Bounds on ground-state correlations in the spinless model with two repulsions on the triangular tube at n = 4/9

Spinless fermions move on an infinite one-dimensional lattice with sites A, B and C in each cell. Each cell's bonds, with the far end's cell offset in brackets, are of three types:
  α (legs): A–A(1), B–B(1), C–C(1), with t = 1, V = 2
  β (rungs): A–B, A–C, B–C, with t = 2, V = 2
  γ (farther pairs): A–B(1), A–C(1), B–A(1), B–C(1), C–A(1), C–B(1), with t = 0, V = 1
Each site has eight bonds.

  H = Σ_bonds [−t T_ij + V n_i n_j],

with T_ij = c†_i c_j + h.c. and n_i = c†_i c_i. There are n = 4/9 fermions per site, or 4/3 per cell, and e is the ground-state energy per site. What can be proved about ⟨n(A0) n(A1)⟩ and ⟨T(A0,B0)⟩ and about other local means, in any ground state averaged over the translations and point symmetries of H? Sites are named by position, so B1 is site B of cell 1.

Bounds and proved ranges are rounded outwards (lower ends down, upper ends up). Percentages and ratios come from the printed numbers.

The state's expectation values (moments) have the given density, and obey four more kinds of constraint. Minimizing and maximizing a mean over all symmetric moments that do so is a semidefinite program, whose dual certifies the range.

Positivity: ⟨O†O⟩ ≥ 0 for every O on one bond, and for all linear combinations of the following. Operators are taken from windows: those of radius 0 to 5, counted in bonds, around the site A0 hold 1, 9, 15, 21, 27 and 33 sites. The largest supplies c_i. That of radius 1 supplies n_i; c†_i c_j; c_i c_j; ñ_i c_j; ñ_i c_l. Here a pair i, j is a bond; l is two bonds from i; ñ_i = n_i − ½. Adjoints are included. Positivity is also imposed for all O on the sites A0 B0 C0 A1 B1 C1. These involve 276 moments and give e ≥ −0.3620.

Energy: a ground state lies below every trial state. Uncorrelated sites, filled at random, have energy 32/27. A Hartree–Fock state with about equal densities on all sites gives e ≤ −0.3205. Matrix-product states of bond dimension 16, 40 and 100 give e ≤ −0.3374, −0.3392 and −0.3396. So the moments' energy is held below −0.3396.

Stationarity: ⟨[H, O]⟩ = 0 for every number-conserving O. A search among O of low degree gave four independent equations with no new moments, raising the bound to −0.3611.

Stability: the state is a ground state of H − μN for some chemical potential μ, so ⟨O†[H − μN, O]⟩ ≥ 0. This is imposed for linear combinations of one-site operators from the window of radius 1. Since μ is unknown, they have to conserve N. For Hermitian O it is the sum rule ⟨[O, [H, O]]⟩ ≥ 0:
  O = n(A0) gives 4⟨T(A0,B0)⟩ + 2⟨T(A0,A1)⟩ ≥ 0.

The table has the proved ranges as constraints are added, and then as some are weakened again.
constraints | ⟨n(A0) n(A1)⟩ | ⟨T(A0,B0)⟩ | seconds
single bonds and energy | 0.0000 to 0.4445 | −0.2747 to 0.8889 | <0.1
positivity and energy | 0.1220 to 0.1941 | 0.4993 to 0.5556 | 3
+ stationarity | 0.1398 to 0.1841 | 0.5050 to 0.5542 | 3
+ stability | 0.1398 to 0.1841 | 0.5050 to 0.5542 | 3
all four, with the mean-field ceiling −0.3205 | 0.1284 to 0.1905 | 0.4749 to 0.5544 | 3
no energy ceiling | 0.0000 to 0.4445 | −0.0614 to 0.5549 | 3
no energy ceiling and no stability | 0.0000 to 0.4445 | −0.4445 to 0.5549 | 2
For ⟨n(A0) n(A1)⟩, stationarity narrows the range by 39%. With no ceiling it is 10 times as wide. For ⟨T(A0,B0)⟩, stationarity narrows the range by 13%. With no ceiling it is 13 times as wide, and there stability cuts 38% of the range.

With all constraints, the proved ranges are these, beside uncertified values.
mean | bonds apart | proved range | best trial state | mean field
⟨T(A0,B0)⟩ | 1 | 0.5050 to 0.5542 | 0.5523 | 0.5556
⟨T(A0,A1)⟩ | 1 | 0.178 to 0.258 | 0.202 | 0.212
⟨T(A0,B1)⟩ | 1 | −0.114 to −0.080 | −0.100 | −0.106
⟨T(A0,B2)⟩ | 2 | −0.120 to −0.035 | −0.078 | −0.092
⟨T(A0,A2)⟩ | 2 | 0.070 to 0.201 | 0.157 | 0.184
⟨n(A0) n(A1)⟩ | 1 | 0.1398 to 0.1841 | 0.1724 | 0.1863
⟨n(A0) n(B1)⟩ | 1 | 0.185 to 0.209 | 0.197 | 0.195
⟨n(A0) n(B0)⟩ | 1 | 0.111 to 0.124 | 0.114 | 0.120
⟨n(A0) n(A2)⟩ | 2 | 0.138 to 0.256 | 0.191 | 0.189
⟨n(A0) n(B2)⟩ | 2 | 0.161 to 0.225 | 0.197 | 0.195

The ranges prove, for instance, ⟨T(A0,B0)⟩ > ⟨T(A0,A1)⟩, ⟨n(A0) n(A1)⟩ > ⟨n(A0) n(B0)⟩, ⟨n(A0) n(B1)⟩ > ⟨n(A0) n(A1)⟩ and ⟨n(A0) n(B1)⟩ > ⟨n(A0) n(B0)⟩. They exclude the mean-field value of ⟨T(A0,B0)⟩ and ⟨n(A0) n(A1)⟩. The energy itself is known to 1.4% of the 1.5248 gained over the uncorrelated sites: −0.3611 ≤ e ≤ −0.3396.